Effective mass along ∇x from the ground state's density, in a square lattice with plane group p4mm

In the infinite continuum, H = −∇² + (∇²√ρ)/√ρ has ground state √ρ, where

ρ = 1 + 0.2 C₁ − 0.4 C₂
C₁ = cos x + cos y
C₂ = cos x cos y

For small k along ∇x the lowest band is φ|k|². Bound φ = m/m*, which is also a mean-field condensate's superfluid fraction at this density.

Bounds are rounded outwards (lower ones down, upper ones up). Percentages come from the printed numbers.

For periodic u, the state √ρ exp(iκ(x + u)) has energy κ²J, where J = ⟨ρ|∇(x + u)|²⟩ is a mean over the cell. The best u is exact to order κ², so φ = min J. Subdivision and a term-by-term estimate prove 0.2 ≤ ρ ≤ 1.41, so φ ≥ 0.2. By Cauchy–Schwarz, any conserved current also gives a lower bound. A uniform one gives φ ≥ 1/⟨1/ρ⟩ ≥ 0.85, and straight streamlines (Leggett) the mean of each line's harmonic mean, φ ≥ 0.92. At fixed x, ρ averages to 1 + 0.2 cos x, so the best u(x) gives the harmonic mean of that, φ ≤ 0.980.

Any u has a residual r = ∇·ρ∇(x + u), and correcting it would lower J by exactly ⟨r (−∇·ρ∇)⁻¹ r⟩. Replacing ρ there by its extremes puts the minimum between J − R/0.2 and J − R/1.41, where R = ⟨r (−∇²)⁻¹ r⟩. These six waves are needed, with −∇²f = tf:

wave | t | mean square
f₁ = sin x | 1 | 1/2
f₂ = sin x cos y | 2 | 1/4
f₃ = sin 2x | 4 | 1/2
f₄ = sin 2x cos y | 5 | 1/4
f₅ = sin x cos 2y | 5 | 1/4
f₆ = sin 2x cos 2y | 8 | 1/4

∇x·∇C₁ = −f₁ and ∇x·∇C₂ = −f₂. So u = 0 has r = −0.2 f₁ + 0.4 f₂ and R = 0.2²×(1/2)/1 + 0.4²×(1/4)/2 ≈ 0.04000, giving 0.800 ≤ φ ≤ 0.972, which gains nothing from below. Next vary u in f₁ and f₂.

−∇·(C₁∇f₁) = f₂ + f₃
−∇·(C₂∇f₁) = f₄
−∇·(C₁∇f₂) = (1/2) f₁ + (3/2) f₄ + (3/2) f₅
−∇·(C₂∇f₂) = (1/2) f₃ + f₆

With coefficients c₁ and c₂, J = 1 + 0.2 c₁ − 0.2 c₂ + 0.5 c₁² + 0.1 c₁c₂ + 0.5 c₂². Near its minimum, u = −0.22 f₁ + 0.22 f₂ has J ≈ 0.9556 and
r = −0.002 f₁ + 0.004 f₂ + 0.088 f₃ − 0.154 f₄ − 0.066 f₅ + 0.088 f₆.
Then R ≈ 0.00262 (its largest parts being 45% from f₄, 37% from f₃ and 9.2% from f₆), so 0.942 ≤ φ ≤ 0.954. The best u has the symmetry of ∇x·∇ρ, and all such waves up to a cutoff give:

symmetrized waves in u | J ≤ | φ ≥ | φ ≤ | width/(1 − φ) | time
2 with t ≤ 2 | 0.956 | 0.942 | 0.954 | 25% | 0.8 ms
5 with t ≤ 5 | 0.9526 | 0.9488 | 0.9521 | 6.8% | 0.7 ms
11 with t ≤ 13 | 0.95153 | 0.95120 | 0.95149 | 0.60% | 0.7 ms
25 with t ≤ 32 | 0.951421 | 0.951405 | 0.951419 | 0.029% | 5 ms
56 with t ≤ 72 | 0.95141507 | 0.95141489 | 0.95141504 | 0.00031% | 1 ms

So 1.05106599 ≤ m*/m ≤ 1.05106617. Second order in ρ − 1 gives 1 − 0.04000, which is provably too high, by about 18% of 1 − φ.

Changing the modulation gives:

ρ | second order | certified φ
1 + 0.1 C₁ − 0.2 C₂ | 0.9900 | [0.9893, 0.9894]
1 − 0.1 C₁ + 0.2 C₂ | 0.9900 | [0.9903, 0.9904]
1 − 0.4 C₂ | 0.9800 | [0.9795, 0.9796]
1 + 0.2 C₁ | 0.9800 | [0.9795, 0.9796]